Bounds from concavity in the extended Hubbard model on the Lieb lattice at n = 4/9

Spin-½ electrons move on an infinite two-dimensional lattice with sites A, B and C in each cell. Each cell's bonds, with the far end's cell offset in brackets, are A–B, A–C, B–A(1,0), C–A(0,1). Coordination numbers are 4 for A, and 2 for B and C.

  H = Σ_bonds [−t T_ij + V n_i n_j] + Σ_sites U d_i,

with T_ij = Σ_σ (c†_iσ c_jσ + h.c.), n_i = n_i↑ + n_i↓ and d_i = n_i↑ n_i↓. Here t = 1, V = 1.5 and U = 16. There are n = 4/9 electrons per site, or 4/3 per cell, and e is the ground-state energy per site. What do energy bounds at other values of U prove about w = ⟨∂H/∂U⟩ per site, in any ground state at U = 16?

Bounds on e and w are rounded outwards (lower ones down, upper ones up). Gaps come from the printed numbers.

Here w = (1/3)⟨d_i on A⟩ + (2/3)⟨d_i on B and C⟩, averaged over equivalent terms. The ground state at U = 16 is a trial state at any other U, so e(U) ≤ e(16) + (U − 16)w. A lower bound at a larger U therefore limits w from below, and one at a smaller U from above.

Lower bounds come from Anderson's argument. In a symmetry-averaged state equivalent terms have equal means, so one cell of H − μ Σ n_i has the same mean as any cluster operator h with the same total coefficient for each type of term. That mean is at least the lowest level of h over all particle numbers. The equivalent sites are B ~ C. The coefficients are optimized on the sites B01 C10 A11 B11, and then on A01 B01 A10 C10 A11 B11 C11 A12, there with T_ij and S_i·S_j allowed on further pairs (S_i the spin at i), in 10 s a point. Sites are named by position, so B10 is site B of cell (1,0). Upper bounds are from mean-field states or strips in matrix-product states of bond dimension up to 64. The gap between the two is given relative to the energy that the upper bound gains over uncorrelated sites, filled at random so as to minimize just the on-site terms.

At U = 16, with sites numbered from 1 as listed, the coefficients on four sites, at μ = 0.24, round to
  h = −4(T_13 + T_23 + T_34)/3 + 16 d_3 + 32(d_1 + d_2 + d_4)/3 + 6(n_1 n_3 + n_2 n_3 + n_3 n_4)/3 − 0.24 n_3 − 0.48(n_1 + n_2 + n_4)/3.
With 0, 1, 2, … electrons the lowest levels are about 0.00, −2.510, −2.512, −1.68, 3.70, 15.39, 27.01, 42.41, 70.56. The proved minimum gives e ≥ [−2.5121 + 0.24 × 4/3]/3 ≥ −0.731.

At U = 32, the coefficients on four sites, at μ = 0.49, round to
  h = −4(T_13 + T_23 + T_34)/3 + 32 d_3 + 64(d_1 + d_2 + d_4)/3 + 6(n_1 n_3 + n_2 n_3 + n_3 n_4)/3 − 0.49 n_3 − 0.98(n_1 + n_2 + n_4)/3.
The levels are about 0.00, −2.719, −2.722, −2.13, 3.87, 26.50, 49.22, 73.27, 117.06. The proved minimum gives e ≥ [−2.7221 + 0.49 × 4/3]/3 ≥ −0.690.

The table's other lower bounds, including all those on 8 sites, come from separate certificates that are not shown. Unless stated otherwise, what follows uses the better lower bound in each row.
U | lower bound, 4 sites | lower bound, 8 sites | upper bound | uncorrelated sites | gap
0 | −1.067 | −0.823 | – | – | –
4 | −0.882 | −0.659 | – | – | –
8 | −0.798 | −0.603 | −0.450 | 0.395 | 18%
12 | −0.756 | −0.577 | – | – | –
16 | −0.731 | −0.562 | −0.432 | 0.395 | 16%
24 | −0.704 | −0.546 | – | – | –
32 | −0.690 | −0.537 | −0.414 | 0.395 | 15%
48 | −0.675 | −0.528 | – | – | –
64 | −0.668 | −0.523 | – | – | –

The chords from U = 16 are:
  to 0: w ≤ (−0.432 + 0.823)/16 ≤ 0.025
  to 4: w ≤ (−0.432 + 0.659)/12 ≤ 0.019
  to 8: w ≤ (−0.432 + 0.603)/8 ≤ 0.022
  to 12: w ≤ (−0.432 + 0.577)/4 ≤ 0.037
  to 24: w ≥ (−0.546 + 0.432)/8 ≥ −0.015
  to 32: w ≥ (−0.537 + 0.432)/16 ≥ −0.007
  to 48: w ≥ (−0.528 + 0.432)/32 ≥ −0.003
  to 64: w ≥ (−0.523 + 0.432)/48 ≥ −0.002
So −0.002 ≤ w ≤ 0.019, from U = 64 and 4. The trial state has 0.002 (uncertified). With four sites the range is −0.005 to 0.038. The short chord to 24 is not the best, and over so small a step the gap 0.13 amounts to 0.016 in w. The lower limit adds nothing to the obvious w ≥ 0.

At U = 8 the best chords go to 64 and 0: w ≥ (−0.523 + 0.450)/56 ≥ −0.002 and w ≤ (−0.450 + 0.823)/8 ≤ 0.047, against 0.005 in the trial state.
At U = 32 the best chords go to 64 and 8: w ≥ (−0.523 + 0.414)/32 ≥ −0.004 and w ≤ (−0.414 + 0.603)/24 ≤ 0.008, against 0.0003 in the trial state.
These two ranges overlap, so they do not prove that w changes at all. Concavity also fills in the table: e(20) is at least the average of −0.562 and −0.546, so at least −0.554, and at most −0.432 + 4 × (0.019) ≤ −0.356.